Four electrons on a sphere

Four electrons move on a continuous sphere of radius R = 3 bohr. In units of R and ħ²/mR², and with angular momenta l, H = Σ½lᵢ² + ΣV over six pairs, with V = 3/r along the chord r. E is the lowest level of symmetry ¹Sᵉ.

Bounds are rounded outwards (lower ones down, upper ones up); a tiny safety margin can shift even round values. Gaps come from the printed numbers.

Shells l = 0, 1, 2, 3, … have energies 0, 1, 3, 6, … This symmetry first occurs in the configuration s²p², and has 1, 1, 1, 1, 3, 2, 3, … multiplets at kinetic energies 2, 4, 5, 6, 8, 10, 12, … So r ≤ 2 gives E ≥ 2 + 6 × 1.5 = 11.

In Legendre polynomials 1/r = ΣPₖ and r = 4/3 − (4/5)P₁ − (4/21)P₂ − … By exchange symmetry and angular momentum J, that state and the first of some other symmetries have these numbers of pairs.
pair | J | ⟨1/r⟩ = ⟨P₀⟩ + ⟨P₁⟩ + … | ⟨r⟩ | ¹Sᵉ | ³Pᵉ | ¹Dᵉ | ⁵S°
s², symmetric | 0 | 1 | 4/3 | 1 | 1 | 1 | 0
sp, antisymmetric | 1 | 1 − 1/3 = 2/3 | 8/5 | 3 | 3 | 3 | 3
sp, symmetric | 1 | 1 + 1/3 = 4/3 | 16/15 | 1 | 1 | 1 | 0
p², antisymmetric | 1 | 1 + 0 − 1/5 = 4/5 | 48/35 | 0 | 1 | 0 | 3
p², symmetric | 0 | 1 + 0 + 2/5 = 7/5 | 44/35 | 1 | 0 | 0 | 0
p², symmetric | 2 | 1 + 0 + 1/25 = 26/25 | 232/175 | 0 | 0 | 1 | 0
For ¹Sᵉ, first order is 2 + 3 × (1.00000 + 2.00000 + 1.33333 + 1.40000), so E ≤ 19.201. Bazley's V ≥ Π(ΠV⁻¹Π)⁻¹Π, with Π projecting on this configuration, puts 1/⟨r⟩ for ⟨1/r⟩, giving 2 + 3 × (0.75000 + 1.87500 + 0.93750 + 0.79545) ≈ 15.074, but the untouched levels start at 4, so only that much is proved.

Projecting V + c on all products under a kinetic cut leaves the others above cut − 6c. For example 1/(V + 1.7) ≈ 0.244 − 0.0967P₁ − 0.0433P₂ − 0.0241P₃ − … Against Rayleigh–Ritz there, relative to the Coulomb shift 14.5:
cut | multiplets | c | lower | upper | gap | time
8 | 4 | 0 | 8.000 | 16.951 | 62% | 50 ms
13 | 12 | 0 | 13.000 | 16.623 | 25% | 0.15 s
19 | 28 | 0.4 | 16.357 | 16.514 | 1.1% | 0.48 s
27 | 60 | 1.7 | 16.396 | 16.489 | 0.64% | 3.9 s
At the last cut c = 0 would give 16.383. Altogether 16.396 ≤ E ≤ 16.489. In the trial state's main configurations, the projected (and trial) state has weight 0.683 (0.644) in s²p², 0.169 (0.176) in p⁴, 0.091 (0.106) in s²d², 0.026 (0.035) in sp²d and 0.019 (0.022) in spdf, and its pairs average P₁ ≈ −0.212 (−0.214), P₂ ≈ −0.009 (−0.016) and P₃ ≈ −0.038 (−0.043).

The same method encloses those other symmetries' lowest levels.
symmetry | first in | first order | lowest level | against E
³Pᵉ | s²p² | 2 + 3 × (1.00000 + 2.00000 + 1.33333 + 0.80000) ≈ 17.400 | [15.624, 15.704] | 0.692 to 0.865 below
¹Dᵉ | s²p² | 2 + 3 × (1.00000 + 2.00000 + 1.33333 + 1.04000) ≈ 18.120 | [15.947, 16.030] | 0.366 to 0.542 below
⁵S° | sp³ | 3 + 3 × (2.00000 + 2.40000) ≈ 16.200 | [15.805, 15.819] | 0.577 to 0.684 below